Gap of an XYZ ferromagnet at its factorizing field on the square lattice

Spins ½ sit on the square lattice (each site has 4 neighbours). H sums a term h over the bonds: P + (1/2)Q, where P projects on 2|↑↑⟩ − 3|↓↓⟩ and Q on the singlet. Bound the least nonzero level Δ in the limit of large tori.

All bounds are rounded outwards (lower ones down, upper ones up). The percentage width comes from the printed bounds.

In Pauli matrices, h = 3/8 − (37/104)XX′ + (11/104)YY′ + (1/8)ZZ′ − (5/52)(Z + Z′). The two uniform products of |↑⟩ ± (√6/3)|↓⟩ have zero energy, and overlap by 1/5 per site.

Upper bounds. Call one ground state's spin 0 and the orthogonal spin 1. Then h gives 01 the energy 37/52 and 11 the energy 1/13, with amplitude 11/52 for 01 ↔ 10 and −√6/13 for 01 ↔ 11. Waves of a few flips become orthogonal to both ground states on large tori. One flip spread evenly over all sites costs 4 × 12/13 = 48/13. The normalized uniform waves of one flip and two on bonds have the matrix [[48/13,−4√3/13], [−4√3/13,113/26]], whose lowest level gives Δ ≤ 3.40. The best one-flip Bloch wave found gives Δ ≤ 2.00001. Allowing up to 5 moves away from one flip gains nothing in the first 6 digits.

Lower bounds come from H² ≥ γH. In H², products of disjoint bonds are ≥ 0, and adjacent ones obey {h,h′} ≥ −c(h + h′), with c set by the worse parity sector of three spins:
on ↓↑↑, ↑↓↑, ↑↑↓, ↓↓↓: h + h′ = [[29,−13,0,−24], [−13,26,−13,0], [0,−13,29,−24], [−24,0,−24,72]]/52, {h,h′} = [[416,−377,745,−1176], [−377,338,−377,624], [745,−377,416,−1176], [−1176,624,−1176,2592]]/2704, c = 0.2182 ≤ 0.219
Also (1/2)h ≤ h² ≤ h. So each bond is left with γ = 1/2 − 6 × 0.219 ≈ −0.81, which proves nothing.

Knabe's argument squares the star of bonds at each site, which counts each adjacent pair once and each h² twice. The star of 4 has gap ≥ 0.611 (a root of 2704x⁴ − 19240x³ + 45785x² − 41870x + 12504). Then each bond is left with γ = 0.611 + 0.611 − 1, and Δ ≥ 0.222.
The squares of bonds have gap 1. Square each instead, correct the count of h², and pay c for the adjacent pairs left over. Then each bond is left with γ = 2 × 1 − 1 − 2 × 0.219, and Δ ≥ 0.562.

A semidefinite program instead splits H² − γH, sharing out its nearby products and each P and Q among clusters so that every cluster's operator is ≥ 0:
clusters added | shapes so far | unknown weights | Δ ≥ | seconds
three connected sites | 2 | 4 | fails (≈ −0.53) | 0.01
a site with its neighbours and all their mutual bonds | 3 | 8 | 0.552 | 0.04
loops of 4 sites | 4 | 12 | 1.24 | 0.04
all connected sets of 4 | 8 | 39 | 1.24 | 0.09
all connected sets of 5 | 19 | 165 | 1.50 | 0.3
two loops with a common bond, up to 7 sites | 20 | 179 | 1.99998 | 0.4
Without the products of disjoint bonds, the last row would give 0.552.

So 1.99998 ≤ Δ ≤ 2.00001, a width of 0.0015% of the upper bound.